The Hartree–Fock weight in 3-fluorothiophene, from energy moments

3-Fluorothiophene, C₄H₃FS, is the planar ring S–CH–C(F)–CH–CH, numbered 1 to 5 in that order, with F6 on C3. The ring atoms lie on a circle in the yz plane, with z pointing from its centre to S1 and numbers increasing from +z towards +y, and outside bonds are radial. It has S1–C2 = 1.72, C2–C3 = 1.38, C3–C4 = 1.42, C4–C5 = 1.38, C5–S1 = 1.72, C3–F6 = 1.34 and C–H = 1.09 Å. Ĥ is the Coulomb Hamiltonian of 8 π electrons (44 more are frozen) in 6 orbitals: π₁² π₂² π₃² π₄² of Hartree–Fock (RHF) in cc-pVDZ, and the 2 virtual π combinations closest to the STO-3G space. Its rounded integrals define a finite-basis problem, not the continuum one. Energies are in mEh, with totals counted from E(RHF) = −650.160 Eh. The Fock levels are π₁ −695 (84% on F6), π₂ −529 (33% on S1), π₃ −350 (42% on S1), π₄ −337 (35% on C2), π₅ 203 (33% on C5) and π₆ 341 (37% on C3). Percentages are uncertified weights of orbitals on atoms and, below, of vectors in excitations i → a of the RHF determinant (only the largest are listed).

ψ is the lowest of 105 ¹A′ states (in Cs), with energy E₀. Bound w = |⟨Φ|ψ⟩|², for the RHF determinant Φ, from its Lanczos coefficients a_k (diagonal) and b_k, which encode its energy moments, and a sharp floor under the second level. Bounds are rounded outwards. Widths are taken from the printed bounds; other table entries, intermediate steps and diagnostics use unrounded values.

As exceptions, (V/D)², the share of the variance and the share of the slack come from the printed numbers.

The second ¹A′ level (44% π₃ → π₅), rounded down, is β = 243. A verified Cholesky factorization of Ĥ − β plus a rank-one term proves that only ψ lies below it (this step needs the whole matrix, and is not timed below). So w is Φ's whole weight below 243. These are the heaviest excitations in ψ, each with the norm V and mean energy D of its part of ĤΦ, and the first-order weight (V/D)² (all uncertified):
excitation | coupling V | energy D | (V/D)² | weight in ψ
π₄² → π₅² | 79 | 613 | 0.017 | 0.017
π₂ π₄ → π₅ π₆ | 69 | 1054 | 0.0043 | 0.0091
π₃ π₄ → π₅ π₆ | 66 | 819 | 0.0065 | 0.0071
π₃² → π₅² | 59 | 694 | 0.0072 | 0.0047
π₃² → π₆² | 52 | 993 | 0.0027 | 0.0029

Their V² make up 60% of the variance, b₁² = 189.95². With a₁ = 0, Cantelli's inequality gives w ≥ 243²/(243² + 189.95²) ≈ 0.620. Next, a₂ = 827.20, so the Ritz values are 413.6 ∓ √(413.6² + 189.95²) = −41.53 and 868.73. As E₀ is below the first, averaging (Ĥ − 868.73)² in Φ gives w ≤ (189.95² + 868.73²)/910.26² ≈ 0.955 (Gauss). For the other side, the pivots of the Lanczos matrix minus β start from d₁ = −243, with d₂ = 827.20 − 243 + 189.95²/243 = 732.7. Closing the chain with a* = β + b₂²/d₂ = 243 + 349.37²/732.7 = 409.6 makes β an eigenvalue, with the levels −57.8, 243 and 1051.6 (Gauss–Radau) and the lowest eigenvector (1, −0.3045, 0.2276). No spectrum with these moments has less weight below β (Chebyshev–Markov–Stieltjes), so w ≥ 1/(1 + 0.3045² + 0.2276²) ≈ 0.873.

Repeating this for 8 steps (0.2 ms to find a_k and b_k), the lowest levels also enclose E₀ (Lehmann, Ritz). The last column uses the uncertified w = 0.93709:
k | a_k | b_k | d_k | a* | E₀ ≥ | E₀ ≤ | w ≥ | w ≤ | width/(1 − w)
1 | 0 | 190 | −243 | 95 | −148.5 | 0 | 0.620 | 1 | 6.0
2 | 827 | 349 | 733 | 410 | −57.9 | −41.5 | 0.873 | 0.955 | 1.3
3 | 1414 | 600 | 1004 | 602 | −48.7 | −45.7 | 0.922 | 0.943 | 0.33
4 | 1610 | 675 | 1008 | 695 | −47.17 | −46.52 | 0.9333 | 0.9387 | 0.086
5 | 1936 | 846 | 1241 | 820 | −46.85 | −46.68 | 0.9361 | 0.9377 | 0.025
6 | 1851 | 778 | 1031 | 829 | −46.777 | −46.734 | 0.93684 | 0.93733 | 0.0078
7 | 1682 | 896 | 853 | 1184 | −46.764 | −46.749 | 0.93699 | 0.93718 | 0.0030
8 | 2112 | 707 | 927 | 781 | −46.7590 | −46.7552 | 0.937056 | 0.937113 | 0.00091

At k = 3, 72% of the slack is in the lower bound, whose spectrum puts 0.033 at 243. The true second level has 9.6×10⁻⁵, and the heaviest excited levels have 0.020 at 566 (25% π₃² → π₅²), 0.0066 at 709 (20% π₃ π₄ → π₅ π₆) and 0.0090 at 882 (24% π₂ π₃ → π₅²), uncertified. Lowering β to 98 or 11 would leave w ≥ 0.883 or 0.692. Knowing E₀ = −46.76 would give Eckart's w ≥ 243/289.76 ≈ 0.838, and Gordon's w ≤ 1/(1 + (46.76/189.95)²) ≈ 0.943, and then [0.926, 0.939] at k = 2, [0.9351, 0.9374] at k = 3 and [0.93670, 0.93719] at k = 4.